Solvable potentials from below for a cosh-type well on the line

(a) A particle on the line has H = −d²/dx² + V with V = 2 cosh⁴x − 4 sech⁴x (ħ²/2m = 1). E₀ < E₁ < … are its levels among even states. Bound the first levels from below, each by its own solvable potential, and enclose the spacing E₁ − E₀.
(b) As in (a), with V = 2 cosh⁴x − 20 sech⁴x.

Bounds are rounded outwards (lower ones down, upper ones up). Percentages and bounds on E₁ − E₀ come from the rounded numbers as printed.

(a) Put y = sech²x ∈ (0, 1], so that y′ = −2y tanh x, tanh²x = 1 − y and V = 2/y² − 4y².

By the min–max principle, V ≥ V₀ + C everywhere puts each level at least C above the matching level of V₀. The best V₀ can differ for each n.

Level n = 0. The Pöschl–Teller potential V₀ = −221y/16 has levels eₙ = −(13/4 − 2n)² for n < 13/8, and a continuum from 0. Since
  y²(V − V₀ − 58/5) = 2 − 58y²/5 + 221y³/16 − 4y⁴ = (y − 4/5)²[y(593/80 − 4y) + 851/600] + (841/600)(y − 128/145)² ≥ 0
min–max gives E₀ ≥ −169/16 + 58/5 = 83/80.

Level n = 1. The Pöschl–Teller potential V₀ = −30y has levels eₙ = −(5 − 2n)² for n < 5/2, and a continuum from 0. Since
  y²(V − V₀ − 65/3) = 2 − 65y²/3 + 30y³ − 4y⁴ = (y − 1/2)²[y(26 − 4y) + 5/4] + (49/12)(y − 9/14)² ≥ 0
min–max gives E₁ ≥ −9 + 65/3 = 38/3.

Level n = 2. The Pöschl–Teller potential V₀ = −56y has levels eₙ = −(7 − 2n)² for n < 7/2, and a continuum from 0. Since
  y²(V − V₀ − 605/18) = 2 − 605y²/18 + 56y³ − 4y⁴ = (y − 5/12)²[y(158/3 − 4y) + 395/36] + 493/5184 ≥ 0
min–max gives E₂ ≥ −9 + 605/18 = 443/18.

Upper bounds. The eigenvalues of H on any two-dimensional subspace, its Ritz values, lie above E₀ and E₁ in turn. Take φ = sech⁵x and the orthogonal χ = (y − 10/11)φ. Matrix elements are taken as (g, Hh) = ∫(g′h′ + Vgh). Averaging over the normalized φ², ⟨yⁿ⁺¹⟩/⟨yⁿ⟩ = 2(n + 5)/(2n + 11), so ⟨1/y²⟩ = 21/16, ⟨1/y⟩ = 9/8, ⟨y⟩ = 10/11, ⟨y²⟩ = 120/143, ⟨y³⟩ = 112/143 and ⟨y⁴⟩ = 1792/2431. Then
  (φ, Hφ) = ⟨2/y² + 25 − 25y − 4y²⟩ = 21/8 + 25 − 250/11 − 480/143 = 1763/1144
  (φ, Hχ) = ⟨−20/(11y²) + 2/y − 250/11 + 635y/11 − 345y²/11 − 4y³⟩ = −105/44 + 9/4 − 250/11 + 6350/121 − 41400/1573 − 448/143 = 515/3146
  (χ, Hχ) = ⟨200/(121y²) − 40/(11y) + 2742/121 − 10200y/121 + 13229y²/121 − 459y³/11 − 4y⁴⟩ = 525/242 − 45/11 + 2742/121 − 102000/1331 + 1587480/17303 − 51408/1573 − 7168/2431 = 130261/588302
  ‖χ‖² = ⟨100/121 − 20y/11 + y²⟩ = 100/121 − 200/121 + 120/143 = 20/1573
The Ritz values solve (E − 1763/1144)(E − 130261/7480) = 53045/25168, so E₀ ≤ 10473/1105 − √((771769/97240)² + 53045/25168) < 1.41 and E₁ ≤ 10473/1105 + √((771769/97240)² + 53045/25168) < 17.55.

So 1.03 ≤ E₀ ≤ 1.41 and 12.66 ≤ E₁ ≤ 17.55, which gives 11.25 ≤ E₁ − E₀ ≤ 16.52. Numerically (not certified) the levels are 1.389, 16.247 and 35.562, so the lower bounds 1.03, 12.66 and 24.61 miss by 2.4%, 24% and 74% of the first spacing.

(b) Put y = sech²x ∈ (0, 1], so that y′ = −2y tanh x, tanh²x = 1 − y and V = 2/y² − 20y².

Level n = 0. The Pöschl–Teller potential V₀ = −4071y/100 has levels eₙ = −(59/10 − 2n)² for n < 59/20, and a continuum from 0. Since
  y²(V − V₀ − 2271/100) = 2 − 2271y²/100 + 4071y³/100 − 20y⁴ = (1 − y)[20y(y − 2/3)² + (961/162)(y − 18/31)² + 199y²/8100] ≥ 0
min–max gives E₀ ≥ −3481/100 + 2271/100 = −121/10.

Level n = 1. The Pöschl–Teller potential V₀ = −42y has levels eₙ = −(6 − 2n)² for n < 3, and a continuum from 0. Since
  y²(V − V₀ − 117/5) = 2 − 117y²/5 + 42y³ − 20y⁴ = (y − 3/5)²[(1 − y)(2 + 20y) + 17/5] + 7/125 ≥ 0
min–max gives E₁ ≥ −16 + 117/5 = 37/5.

Level n = 2. The Pöschl–Teller potential V₀ = −72y has levels eₙ = −(8 − 2n)² for n < 4, and a continuum from 0. Since
  y²(V − V₀ − 297/8) = 2 − 297y²/8 + 72y³ − 20y⁴ = (y − 2/5)²[y(56 − 20y) + 87/8] + (13/50)(1 − y) ≥ 0
min–max gives E₂ ≥ −16 + 297/8 = 169/8.

Upper bounds. Take φ = sech⁵x and the orthogonal χ = (y − 10/11)φ. Averaging over the normalized φ², ⟨yⁿ⁺¹⟩/⟨yⁿ⟩ = 2(n + 5)/(2n + 11), so ⟨1/y²⟩ = 21/16, ⟨1/y⟩ = 9/8, ⟨y⟩ = 10/11, ⟨y²⟩ = 120/143, ⟨y³⟩ = 112/143 and ⟨y⁴⟩ = 1792/2431. Then
  (φ, Hφ) = ⟨2/y² + 25 − 25y − 20y²⟩ = 21/8 + 25 − 250/11 − 2400/143 = −13597/1144
  (φ, Hχ) = ⟨−20/(11y²) + 2/y − 250/11 + 635y/11 − 185y²/11 − 20y³⟩ = −105/44 + 9/4 − 250/11 + 6350/121 − 22200/1573 − 2240/143 = −509/3146
  (χ, Hχ) = ⟨200/(121y²) − 40/(11y) + 2742/121 − 10200y/121 + 11629y²/121 − 139y³/11 − 20y⁴⟩ = 525/242 − 45/11 + 2742/121 − 102000/1331 + 1395480/17303 − 15568/1573 − 35840/2431 = 67797/588302
  ‖χ‖² = ⟨100/121 − 20y/11 + y²⟩ = 100/121 − 200/121 + 120/143 = 20/1573
The Ritz values solve (E + 13597/1144)(E − 67797/7480) = 259081/125840, so E₀ ≤ −1559/1105 − √((1018553/97240)² + 259081/125840) < −11.98 and E₁ ≤ −1559/1105 + √((1018553/97240)² + 259081/125840) < 9.17.

So −12.10 ≤ E₀ ≤ −11.98 and 7.40 ≤ E₁ ≤ 9.17, which gives 19.38 ≤ E₁ − E₀ ≤ 21.27. Numerically (not certified) the levels are −11.989, 8.819 and 29.350, so the lower bounds −12.10, 7.40 and 21.12 miss by 0.53%, 6.8% and 40% of the first spacing.